Temple's bound with a proved gap for a 16-site piece of the square lattice in the Hubbard model

The sites, with one orbital each, lie on a square grid:

 1   2   3   4   5
 6   7   8   9  10
            11  12  13
            14  15  16

The 22 nearest-neighbour bonds are 1–2–3–4–5, 6–7–8–9–10, 11–12–13, 14–15–16, 1–6, 2–7, 3–8, 4–9, 5–10, 9–11, 10–12, 11–14, 12–15 and 13–16. The Hamiltonian is H = −t Σ hᵢⱼ + U Σ nᵢ↑nᵢ↓, where hᵢⱼ = Σσ (c†ᵢσ cⱼσ + h.c.) hops along a bond. Here t = 1 and U = 2, so energies are in units of t.

With four electrons and total spin 0, this finite lattice model has 5,440 multiplets, with energies E₀ ≤ E₁ ≤ …. We bound E₀ from both sides, using only products of the Hamiltonian with vectors.

Bounds are rounded outwards: lower ones (including Temple's ρ) down, and upper ones (the mean energies) up. Differences and percentages come from the printed numbers.

Temple's inequality says that a state with mean energy m and variance σ² gives E₀ ≥ m − σ²/(ρ − m), provided that m < ρ ≤ E₁. It follows from ⟨(H − E₀)(H − ρ)⟩ ≥ 0. A Ritz value for E₁ is an upper bound, so it can't serve as ρ. But the repulsion is positive, so no level Eⱼ falls as U grows, and at U = 0 all are known. The one-electron levels are ±2.9706, ±2.4963, ±1.9315, ±1.1377, ±1.0813, ±0.7481, ±0.3904 and ±0.1943. Listing their occupations from the lowest up, the free singlets begin:

level | occupations | energy
E₀ | 22 | −10.9338
E₁ | 211 | −10.3690
E₂ | 121 | −9.8947
E₃ | 202 | −9.8042
E₄ | 2101 | −9.5752
E₅ | 21001 | −9.5188

The free E₁ gives ρ = −10.369, but at U = 2 the best trial state has m = −10.49120176, which leaves little room. So start from E₂ ≥ −9.895 and raise U in steps, with the start and the steps planned from the numerical low spectrum up to the final U. Eⱼ ≥ x means that at most j levels lie below x, so finding i of them in a window under x leaves at most j − i below the window, there and at all larger U. Residuals verify each value to 10⁻⁴ (0.01 s in all, without the planning).

U | known | eigenvalues found below that | conclusion
2 | E₂ ≥ −9.895 | −9.8998 | E₁ ≥ −9.900

So ρ = −9.900 is valid at U = 2. The trial states are Lanczos vectors grown from the free ground singlet, which has Σ⟨nᵢ↑nᵢ↓⟩ = 0.0045 + 0.0278 + 0.0279 + 0.0119 + 0.0020 + 0.0044 + 0.0263 + 0.0270 + 0.0303 + 0.0151 + 0.0214 + 0.0595 + 2×0.0060 + 0.0215 + 0.0040 = 0.2956, and so m ≈ −10.9338 + 2×0.2956. The tridiagonal matrix begins with −10.34, −2.49, −2.42, 2.13, 1.62 on its diagonal and 0.99, 2.86, 4.20, 6.73 beside it. Lehmann's bound is Temple's for the vector of the same Krylov space that makes it highest. Widths are shares of the 0.149 that m gains in all.

Lanczos steps | m ≥ E₀ | σ² | ρ − m | Temple | width | Lehmann | width
0 | −10.3422 | 0.976 | 0.4422 | −12.55 | 1482% | −12.55 | 1482%
1 | −10.464 | 0.124 | 0.564 | −10.69 | 152% | −10.66 | 132%
2 | −10.482 | 0.0438 | 0.582 | −10.558 | 51% | −10.535 | 36%
3 | −10.4866 | 0.0193 | 0.5866 | −10.520 | 22% | −10.507 | 14%
4 | −10.4891 | 0.00825 | 0.5891 | −10.504 | 10% | −10.4969 | 5.2%
6 | −10.4907 | 0.00197 | 0.5907 | −10.4941 | 2.3% | −10.4924 | 1.1%
8 | −10.49111 | 0.000386 | 0.59111 | −10.49177 | 0.44% | −10.49143 | 0.21%
10 | −10.491189 | 0.000070 | 0.591189 | −10.49131 | 0.081% | −10.491249 | 0.040%
12 | −10.49120176 | 0.0000102 | 0.59120176 | −10.491220 | 0.012% | −10.491212 | 0.0069%

Taking E₀ ≈ −10.49120176, after one step the upper bound is off by 0.027 and Temple's by 0.20. The inequality allows the admixed states to sit at ρ, 0.591 above E₀, while their typical excitation energy σ²/(m − E₀) is 0.124/0.027 ≈ 4.6. Temple's last bound is −10.491220, and Lehmann's best gives −10.491212 ≤ E₀ ≤ −10.49120176. This singlet is nondegenerate, with the next at least 0.59120176 higher.